Density-matrix conditions for a 12-site piece of the triangular lattice in the Hubbard model

The sites, with one orbital each, lie on a triangular grid:

       1   2   3
         4       5
   6       7   8   9
10  11  12

The 15 nearest-neighbour bonds are 1–2–3, 7–8–9, 10–11–12, 1–4, 2–4, 3–5, 4–7, 5–8, 5–9, 6–10, 6–11 and 7–12. The Hamiltonian is H = −t Σ hᵢⱼ + U Σ nᵢ↑nᵢ↓, where hᵢⱼ = Σσ (c†ᵢσ cⱼσ + h.c.) hops along a bond. Here t = 1 and U = 4, so energies are in units of t.

We bound E₀, the lowest energy of this finite lattice model with eight electrons and any spin, by minimizing ⟨H⟩ under conditions that every two-electron density matrix obeys. The dual solutions are verified in interval arithmetic.

Bounds are rounded outwards (lower ones down, upper ones up). Gaps, gains and their percentages come from the printed numbers.

The one-electron levels are −2.623, −2.189, −2, −1.275, −0.410, 0.265, 1 (three times), 1.351, 1.717 and 2.164, so eight free electrons close a shell below a gap of 0.865. The best determinant found, which breaks spin symmetry with |n↑ − n↓| up to 0.58, gives E₀ ≤ −10.936 and a Lanczos vector of spin 0 over 245,025 determinants gives E₀ ≤ −12.493, a correlation energy of 1.557.

Averaged over spin rotations and the four permutations of the sites that preserve H, the one- and two-electron density matrices have 2169 distinct entries, which fix ⟨H⟩ and are tied by ⟨Σnᵢ⟩ = 8 and ⟨c†c(Σnᵢ − 8)⟩ = 0. Condition D asks for ⟨A†A⟩ ≥ 0 for every combination A of products cc, which gives blocks of 78 singlet and 66 triplet pairs. Alone, it lets all 28 electron pairs take the ground state of two electrons with the one-body terms divided by 7. That energy is at least −0.7032 for a singlet and −0.6876 for a triplet, so E₀ ≥ 28×(−0.7032) = −19.6896. This puts 6.83 electrons in one orbital.

Q does the same for c†c†, and G for c†c less a constant, with 144 charge and 144 spin operators. T1 and T2 ask for ⟨A†A + AA†⟩ ≥ 0 with A made of ccc or of c†cc, in which three-electron terms cancel. Here their terms lie on at most two sites or on one of the 18 connected triples. Symmetry splits the blocks further.

conditions | largest block | seconds | E₀ ≥ | gap/correlation energy
DQ | 43 | 6.2 | −14.581 | 134%
DG | 74 | 9.4 | −12.808 | 20%
DQG | 74 | 8.9 | −12.727 | 15%
DQG + T1 | 85 | 9.7 | −12.682 | 12%
DQG + T2 terms within a bond | 74 | 8.5 | −12.723 | 15%
DQG + T2 terms on any two sites | 206 | 12 | −12.656 | 10%
DQG + T1 + T2 | 263 | 19 | −12.594 | 6.5%

The optima found violate the missing conditions by these lowest eigenvalues, for A with a unit vector of coefficients over distinct products of spin orbitals.

optimum | Q (singlet, triplet) | G (charge, spin) | T1 (spin ½, 3/2) | T2 (spin ½, 3/2)
D | −2.7, −2.7 | −5.3, −20 | −2.0, −1.3 | −7.8, −7.5
DQ | imposed | −0.19, −0.32 | −0.054, −0.023 | −0.31, −0.31
DG | −0.090, ≥ 0 | imposed | −0.044, ≥ 0 | −0.035, −0.0094
DQG | imposed | imposed | −0.0088, ≥ 0 | −0.017, −0.0073
DQG + T1 | imposed | imposed | imposed | −0.015, −0.0074

A most violated T2 operator at the DQG optimum has 2%, 62% and 36% of its weight on one, two and three sites. Of the 0.133 that T1 and T2 gain together, T1 alone brings 34% and T2 within bonds 3%. Taking one block out of DQG lowers its unrounded bound by 0.885 for D's singlets, 0.479 for G's spin block, 0.081 for Q's singlets, 0.058 for G's charge block and 0.034 for D's triplets, and by under 0.001 for Q's triplets. Some of the uncertified optimal moments compare with the symmetry-averaged trial state's as follows.

moment | DQ | DQG | all five | trial state
⟨n₁⟩ | 0.622 | 0.612 | 0.610 | 0.608
⟨n₂⟩ | 0.703 | 0.693 | 0.693 | 0.695
⟨n₃⟩ | 0.601 | 0.650 | 0.641 | 0.631
⟨n₄⟩ | 0.685 | 0.680 | 0.675 | 0.674
⟨n₆⟩ | 0.656 | 0.644 | 0.651 | 0.653
⟨n₁↑n₁↓⟩ | 0.004 | 0.030 | 0.033 | 0.035
⟨n₂↑n₂↓⟩ | 0.015 | 0.053 | 0.058 | 0.061
⟨n₃↑n₃↓⟩ | 0.004 | 0.016 | 0.021 | 0.025
⟨n₄↑n₄↓⟩ | 0.011 | 0.046 | 0.052 | 0.055
⟨n₆↑n₆↓⟩ | 0.007 | 0.037 | 0.041 | 0.043
⟨h₁₂⟩ | 1.158 | 1.110 | 1.118 | 1.135
⟨h₁₄⟩ | 1.099 | 1.067 | 1.071 | 1.076
⟨h₂₃⟩ | 0.839 | 0.821 | 0.821 | 0.813
⟨h₂₄⟩ | 0.989 | 0.975 | 0.981 | 0.982
⟨h₄₇⟩ | 0.777 | 0.763 | 0.778 | 0.769
⟨S₁·S₂⟩ | −0.363 | −0.189 | −0.189 | −0.193
⟨S₁·S₄⟩ | −0.323 | −0.174 | −0.170 | −0.169
⟨S₂·S₃⟩ | −0.168 | −0.101 | −0.094 | −0.092
⟨S₂·S₄⟩ | −0.260 | −0.142 | −0.137 | −0.135
natural occupation 3 | 1.948 | 1.889 | 1.888 | 1.893
natural occupation 4 | 1.756 | 1.656 | 1.731 | 1.790
natural occupation 5 | 0.052 | 0.195 | 0.171 | 0.146
natural occupation 6 | 0.052 | 0.103 | 0.086 | 0.080

As the electron number N varies, the first three rungs give these lower bounds.

N | best determinant | trial spin | E₀ ≤ | DQ | DG | DQG | last gap/correlation energy
4 | −8.483 | 1 | −8.793 | −9.090 | −8.895 | −8.845 | 17%
5 | −9.610 | 1/2 | −10.286 | −10.897 | −10.405 | −10.357 | 11%
6 | −10.416 | 0 | −11.495 | −12.542 | −11.607 | −11.566 | 6.6%
7 | −10.988 | 1/2 | −12.210 | −13.716 | −12.419 | −12.376 | 14%
8 | −10.936 | 0 | −12.493 | −14.581 | −12.808 | −12.727 | 15%
9 | −10.371 | 1/2 | −12.032 | −14.732 | −12.636 | −12.491 | 28%
10 | −9.090 | 0 | −10.968 | −14.287 | −11.815 | −11.647 | 36%